Bose–Bose mixture on the square lattice at filling 1/2 + 1/2

Each site of the infinite square lattice holds any number of bosons a and b, with n = n_a + n_b. A site has 4 neighbours.
H = −Σ_⟨ij⟩ K_ij + Σ u_i, with K_ij = a_i†a_j + b_i†b_j + h.c. and u = 8n_a(n_a − 1) + 16n_b(n_b − 1) + 12n_a n_b.
Bound e, the lowest energy per site at mean density ⟨n_a⟩ = 1/2 and ⟨n_b⟩ = 1/2.

Bounds and percentage ranges are rounded outwards (lower ends down, upper ends up). Gaps and other percentages come from the printed numbers.

Anderson's bound writes H as a sum of overlapping cluster Hamiltonians h, each at least its lowest level. Single bonds need no chemical potential here. Each h conserves N = Σ n, so small N can be diagonalized (levels at or near the minimum are rounded down, to certified floors). For the tail of large N, h is bounded by a sum of one-site floors, since ±K_ij ≤ n_i + n_j, and minimizing over the composition gives u ≥ (23/3)n² − 8n_a − 16n_b. Of the coefficients of n_a and n_b, the lower is used for n.
A bond has h = −K₁₂ + ¼(u₁ + u₂). On |a, b⟩, |ab, 0⟩ (symmetrized) it is [0, −2; −2, 3]. For N = 0…4 the lowest levels, with their (N_a, N_b), are 0, −1.0001 (1, 0), −1.0001 (1, 1), 0.942 (2, 1), 4.673 (2, 2). For whole n the floor is (23/12)n² − 5n ≥ 5n − 12.75 on each end, so h ≥ 5N − 25.5, which is at least −0.5 from N = 5 on. So e ≥ 2 × (−1.0001) ≥ −2.001.

For the star of bonds around a site, let h be 0.65u − 3.06n_a − 3.3n_b at the centre, plus the mean of 0.35u − 0.51n_a − 0.8n_b − 2K over its 4 neighbours. For N = 0…8 the lowest levels, with their (N_a, N_b), are 0, −3.595 (0, 1), −4.196 (1, 1), −4.592 (1, 2), −4.8343 (2, 2), −4.8344 (3, 2), −4.414 (3, 3), −3.734 (4, 3), −2.794 (4, 4), and none is below −1.649 from there to N = 16. For whole n the floor is (299/60)n² − 15.7n ≥ 2.6n − 50/3 on the centre and (161/240)n² − 2.1n ≥ 2.6n − 121/15 on each of 4 tips, so h ≥ 2.6N − 734/15, which is at least −4.7334 from N = 17 on. The stars add up to H with u replaced by u − 3.57n_a − 4.1n_b, so e ≥ 3.835 − 4.8344 ≥ −1.000.

Trial states bound e from above. The best Gutzwiller product of one-site states that was found has probabilities P(0), P(1), … ≈ 0.105, 0.791, 0.102, 0.002, <0.001, … with |⟨a⟩| = 0.52 and |⟨b⟩| = 0.45. From its unrounded amplitudes, on-site energy 1.44374 and hopping −1.87872 give e ≤ −0.434. Products of clusters of 2 sites, holding 1/4 of the bonds, give −0.480. Those of 3 sites, holding 1/3 of the bonds, give −0.496.

In the table, a cluster's bonds first have equal weights within a class, each with its share of its ends. Then each u, n_a, n_b and bond gets its own weight. The chemical potential is optimized for every entry. Sectors up to the listed N are certified one by one, on symmetric states, which hold the lowest level by Perron–Frobenius. Gaps from the reweighted bounds to −0.496 are relative to T = 1.88, the size of the hopping energy in the cluster product.
clusters | sites | N ≤ | states in the largest sector | e ≥ (equal) | e ≥ (reweighted) | gap | seconds
bonds | 2 | 18 | 50 | −2.001 | −2.001 | 80% | 0.6
pairs of adjacent bonds | 3 | 10 | 225 | −1.421 | −1.373 | 47% | 0.9
4-rings | 4 | 10 | 428 | −1.231 | −1.231 | 39% | 0.4
stars | 5 | 16 | 12604 | −1.038 | −0.999 | 27% | 21

Once averaged over the lattice's symmetries, a state has the same ⟨n⟩, ⟨u⟩ and ⟨K⟩ throughout each class, and reweighting exploits that. The optimum of the equally weighted stars has these uncertified averages:
part | averages | its best share of the class's u or K
α: 1 site of degree 4 | ⟨n⟩ = 1.00, ⟨u⟩ = 1.39 | 0.65
β: 4 sites of degree 1 | ⟨n⟩ = 1.00, ⟨u⟩ = 0.91 | 0.35
4 bonds α–β | ⟨K⟩ = 1.09 | 1.00
After reweighting, ⟨u⟩ = 1.22 on sites and ⟨K⟩ = 1.11 on bonds. Leaving the weights of n or of u unoptimized gives −1.020 or −1.038. With all weights free, also making equivalent sites agree on every P(n) up to n = 4 gives −0.994. At the reweighted optimum (−0.999) the 5-site cluster has N = 5, and P(n) ≈ 0.092, 0.816, 0.091, 0.001, <0.001, … on a site of degree 4, against 0.102, 0.798, 0.099, 0.001, <0.001, … in the cluster product. Thus −0.994 ≤ e ≤ −0.496, and the Gutzwiller bound is too high by 3.2% to 30% of T.

With the hopping scaled by s, using reweighted 4-rings:
s | e ≥ | Gutzwiller e ≤
1/4 | −0.074 | 0.000
1/2 | −0.301 | 0.000
3/4 | −0.692 | −0.067
5/4 | −1.886 | −0.971
3/2 | −2.620 | −1.604
2 | −4.235 | −3.042
As e is concave in s, the true hopping energy at s = 1 is at least (−4.235 + 0.496)/1 = −3.739 and at most (−0.496 + 0.074)/0.75 < −0.562.